Stability against breakup of charges (+2, −2, −1, +2) of masses (5, 5, 2, 1)

Four point charges move in continuous three-dimensional space, with H = Σ pᵢ²/2mᵢ + Σᵢ<ⱼ qᵢqⱼ/rᵢⱼ and ħ = 1. Particles 1 to 4 have charges +2, −2, −1, +2 and masses 5, 5, 2, 1. E is the bottom of the spectrum, at zero total momentum. Labels such as 12 name groups of particles. Is there a bound state, and by how much?

All bounds are rounded outwards (lower ones down, upper ones up). Percentages come from the printed numbers and, except the first trial function's, are rounded down.

By the HVZ theorem the continuum starts at the lowest breakup into two fragments. A trial energy proves binding only against lower bounds on those. A fragment with no attraction counts as 0, and a pair with attraction −g/r and ν = 1/mᵢ + 1/mⱼ has −g²/(2ν). Triples are bounded below by a verified local energy (Barta) or by their pairs. Upper bounds come from Gaussians or from their own breakups. Rounded outwards:
12: g = 4, ν = 0.4, energy −20
13: g = 2, ν = 0.7, energy [−2.85715, −2.85714]
24: g = 4, ν = 1.2, energy [−6.66667, −6.66666]
34: g = 2, ν = 1.5, energy [−1.33334, −1.33333]
123: [−20.02608, −20.00000], not shown to be below its pair 12
124: [−20.02736, −20.00000], not shown to be below its pair 12
134: [−2.86300, −2.85714], not shown to be below its pair 13
234: [−6.67816, −6.66666], not shown to be below its pair 24

The breakups are:
fragments | their charges | energy
12 + 34 | 0, +1 | [−21.33334, −21.33333]
124 + 3 | +2, −1 | [−20.02736, −20.00000]
123 + 4 | −1, +2 | [−20.02608, −20.00000]
13 + 24 | +1, 0 | [−9.52382, −9.52380]
234 + 1 | −1, +2 | [−6.67816, −6.66666]
134 + 2 | +3, −2 | [−2.86300, −2.85714]
14 + 23 | +4, −3 | 0
The lowest is 12 + 34.

A first trial function is exp(−Σ aᵢⱼrᵢⱼ²), with a₁₂ = 28, a₁₃ = 0.016, a₂₄ = 0.021, a₃₄ = 0.49 and the rest zero. Its kinetic energy is (3/2)Σaν ≈ (3/2)(28 × 0.4 + 0.016 × 0.7 + 0.021 × 1.2 + 0.49 × 1.5) ≈ 17.96. Each ⟨1/r⟩ is √(8/(πΩ)), where Ω is the pair's resistance in a network of conductances aᵢⱼ: Ω₁₂ = 0.03570, Ω₁₃ = 27.68, Ω₁₄ = 27.41, Ω₂₃ = 27.68, Ω₂₄ = 27.41, Ω₃₄ = 2.004. The potential energy is −4 × 8.446 − 2 × 0.3033 + 4 × 0.3048 + 2 × 0.3033 − 4 × 0.3048 − 2 × 1.127 ≈ −36.04. The total, about −18.08, is 15% short of −21.33334.

Sums of such Gaussians, with every aᵢⱼ locally optimized as a random search adds terms, under a growing cap on their widths, give in ball arithmetic the upper bounds U. Margins are relative, and rounded down.
Gaussians | U | margin below −21.33334 | seconds
1 | −18.102 | −15.2% | 0.04
3 | −21.006 | −1.54% | 0.2
8 | −21.290 | −0.204% | 0.5
20 | −21.33095 | −0.0113% | 1.3
60 | −21.33303 | −0.00146% | 2.5
200 | −21.33319 | −7.04×10⁻⁴% | 9.2

The best U stays 1.4×10⁻⁴ above the fragments' upper bound, with ⟨r₁₄⟩ = 60 in the last trial state. So no binding is found, though these bounds don't exclude it. A separate splitting of H into triples gives E ≥ −21.544, so the binding energy is at most 0.211.